The magnetization curve of the spin-½ Heisenberg chain with bond pattern J, J, J′, J′

Each cell n ∈ ℤ has spins aₙ, bₙ, cₙ and dₙ of length ½ (ħ = 1), and

H = H₀ − h Sᶻ_total, with H₀ = Σₙ [aₙ·bₙ + bₙ·cₙ − 0.25 (cₙ·dₙ + dₙ·aₙ₊₁)].

Bound M, the ground state's Sᶻ per cell, for h ≥ 0.

Bounds on energies, M and h are rounded outwards (lower ones down, upper ones up). Widths come from the printed bounds.

Let e(h) be the ground-state energy per cell. At h = 1.4, the translates of

K = a₂·b₂ + 0.8 b₁·c₁ + 0.2 b₂·c₂ − 0.2 c₁·d₁ − 0.05 c₂·d₂ − 0.25 d₁·a₂ − 1.4 aᶻ₂ − 0.6 bᶻ₁ − 0.8 bᶻ₂ − 1.1 cᶻ₁ − 0.3 cᶻ₂ − 1.4 dᶻ₁

add up to H. The lowest sectors of K begin at −2.473 for total Sᶻ = ½ (35 states), −2.49254 for 3/2 (21), −2.491 for 5/2 (7) and −2.425 for 7/2 (1). So e(1.4) ≥ −2.4926.

Below, L ≤ e comes in the same way from clusters of up to ten spins, with the best added operator that cancels between translates. These are separate certificates, which are not printed, and L(1.4) = −2.48839 improves on the bound from K. A matrix-product state with ⟨H₀⟩ ≤ ε and magnetization m (both rounded safely) gives e ≤ U = ε − hm, rounded up. Reversing all spins shows that M ≥ 0 for h > 0. A ground state at h is a trial state at h′, so (h′ − h)M ≤ U(h) − L(h′), and the best h′ on each side gives the last column. A cluster certificate proves M = 2 for h > 1.467.

h | ε | m | U | L | proved M
0 | −1.08838 | 1 | −1.08838 | −1.08839 | within ±1.01
0.2 | −1.08838 | 1 | −1.28838 | −1.28839 | 0.99995 to 1.00001
0.4 | −1.08838 | 1 | −1.48838 | −1.48839 | 0.99997 to 1.00001
0.6 | −1.08838 | 1 | −1.68838 | −1.68839 | 0.99998 to 1.00002
0.8 | −1.08838 | 1 | −1.88838 | −1.88839 | 0.99998 to 1.00002
1 | −1.08838 | 1 | −2.08838 | −2.08839 | 0.99999 to 1.00003
1.2 | −1.08838 | 1 | −2.28838 | −2.28839 | 0.99999 to 1.00005
1.4 | −1.08838 | 1 | −2.48838 | −2.48839 | 0.99 to 1.69
1.6 | 0.375 | 2 | −2.825 | −2.825 | 2

The trial energy −1.08838 − h exceeds L(0) by at most 0.00001 and L(1.4) by at most 0.00001, so 1 − 0.00001/h ≤ M ≤ 1 + 0.00001/(1.4 − h) in between. For 0.35 ≤ h ≤ 1.05, this keeps M within 0.99997 to 1.00003, where 1 is 1/2 of saturation. The trial state at h = 0 has, averaged over n, ⟨aᶻₙ⟩ = 0.350, ⟨bᶻₙ⟩ = −0.198, ⟨cᶻₙ⟩ = 0.350, ⟨dᶻₙ⟩ = 0.498, ⟨aₙ·bₙ⟩ = −0.498, ⟨bₙ·cₙ⟩ = −0.498, ⟨cₙ·dₙ⟩ = 0.186 and ⟨dₙ·aₙ₊₁⟩ = 0.186.

At h = 0.8, the rows 0 and 1.4 give (−1.08839 + 1.88838)/0.8 ≤ M ≤ (−1.88838 + 2.48839)/0.6. That interval depends on the cluster (a run of sites in the order a₁, b₁, c₁, d₁, a₂, …) as follows. The row b₁…d₂ beats the −2.4926 of K on the same cluster, because K has only simple weights and no other added operator.

best of up to three clusters of each length, by the sum of both L | L(0) | L(1.4) | M(0.8) | width, as a part of saturation | time
a₁…a₂ | −1.108 | −2.48861 | 0.975 to 1.001 | 1.3% | 0.1 s
c₁…d₂ | −1.08853 | −2.48854 | 0.99981 to 1.00027 | 0.023% | 0.1 s
b₁…d₂ | −1.08847 | −2.4884 | 0.99988 to 1.00004 | 0.0080% | 0.2 s
b₁…a₃ | −1.0884 | −2.4884 | 0.99997 to 1.00004 | 0.0035% | 0.4 s
a₁…a₃ | −1.08839 | −2.48839 | 0.99998 to 1.00002 | 0.0020% | 2 s

The rounded table can't prove an exactly flat plateau, but it limits how wide one can be. A state of magnetization M has ⟨H₀⟩ ≥ L + hM for every row of the first table. To be a ground state it must lie at or below every trial energy, which is possible only between the fields listed here for chosen values of M, and in any case not beyond the saturation bound 1.467.

M | ⟨H₀⟩ ≥ | lowest h | highest h
0 | −1.08839 | 0 | (−1.08838 + 1.08839)/1 ≤ 0.01
1 | −1.08839 | 0 | (0.375 + 1.08839)/(2 − 1) ≤ 1.47